Two equal rooms joined by two doors

The hard box 0 < x < 22, 0 < y < 8 has a thin hard wall at x = 11, open for 0 < y < 1 and 2 < y < 7. Bound the lowest levels of the continuum −∇².

Bounds, including those on the lowest level's shift, are rounded outwards (lower ones down, upper ones up). Gaps and the shift come from the printed numbers.

Without the wall, the first levels are 137π²/7744 = 0.1746 and 185π²/7744 = 0.23578. With the doors shut, the first is 185π²/7744 = 0.23578. At energy E, the mode sin qy with q = mπ/8 has κ = √(q² − E), and with unit value at the wall and zero at both ends, its slope drops there by D = 2κ coth 11κ.

Weinstein's method lowers the levels by relaxing ψ = 0 on the wall to the single condition ∫gψ dy = 0. Take g = 4 on (1, 1.25), 4 on (1.25, 1.75), 12 on (1.75, 2), 9 on (7, 7.25) and 1 on (7.25, 8), so that G = ∫g sin qy dy = [4 cos(q) + 8 cos(7q/4) − 12 cos(2q) + 9 cos(7q) − 8 cos(29q/4) − cos(8q)]/q. At E = 0.196:

m | κ | D | G | G²/D ≤
1 | 0.20442i | −0.3291 | 4.418 | −59.30
2 | 0.64873 | 1.2975 | 3.9488 | 12.02
3 | 1.09175 | 2.1835 | 7.5340 | 26.00
4 | 1.507 | 3.014 | 0.349 | 0.05
5 | 1.913 | 3.826 | 2.306 | 1.39
6 | 2.314 | 4.628 | −5.550 | 6.66
7 | 2.713 | 5.426 | −2.129 | 0.84
8 | 3.110 | 6.220 | −4.675 | 3.52
9 | 3.5065 | 7.013 | −0.555 | 0.05
10 | 3.902 | 7.804 | 1.096 | 0.16

The later terms add at most 6.34, for a total of at most −2.27. A negative total means that the constraint removes the one level below E, so λ₁ ≥ 0.196. From above, let ψ solve −∇²ψ = Eψ in each room. Across the doors it is piecewise linear, with 0 at the ends and 0 at 0.5, 1 at 2.5, 2 at 4.5 and 1 at 6.5. Its transform is F = [−2 sin(2q) + 3/2 sin(5q/2) + sin(9q/2) + 3/2 sin(13q/2) − 2 sin(7q)]/q². At E = 0.2:

m | κ | D | F | F²D ≤
1 | 0.21398i | −0.4259 | 5.718 | −13.92
2 | 0.6456 | 1.291 | −1.570 | 3.19
3 | 1.090 | 2.180 | −1.679 | 6.15
4 | 1.506 | 3.012 | 0.237 | 0.17
5 | 1.912 | 3.824 | −0.274 | 0.29
6 | 2.3134 | 4.627 | 0.449 | 0.94
7 | 2.7123 | 5.425 | 0.005 | 0.01
8 | 3.1096 | 6.219 | 0.405 | 1.03
9 | 3.506 | 7.012 | −0.101 | 0.08
10 | 3.9014 | 7.803 | −0.281 | 0.62

The later terms add at most 1.30, for a total of at most −0.14. This has the sign of ∫|∇ψ|² − Eψ², so λ₁ ≤ 0.2. With several functions of each kind the sums become matrices, whose negative eigenvalues count the levels. The first row below starts afresh, with a constant g on each piece of wall and a single hat function in each door, and later rows subdivide these, most finely near the wall's tips. Levels that the first row already fixes to within 0.05% are left out.

functions g, ψ | λ₁ | λ₃ | λ₅ | λ₁'s gap/shift | time
2, 2 | 0.194 to 0.207 | 0.360 to 0.382 | 0.666 to 0.686 | 34% | 0.2 s
7, 7 | 0.1966 to 0.1990 | 0.3645 to 0.3684 | 0.6692 to 0.6734 | 6.3% | 0.1 s
14, 16 | 0.19724 to 0.19773 | 0.3654 to 0.3663 | 0.6699 to 0.6707 | 1.3% | 0.2 s
31, 35 | 0.197414 to 0.197465 | 0.3657 to 0.3659 | 0.6701 to 0.6703 | 0.13% | 0.5 s

The shift of λ₁ from the shut room is 0.03831 to 0.03837, and the table divides by the first. This shift is also the splitting from the lowest odd state, since that ignores the doors.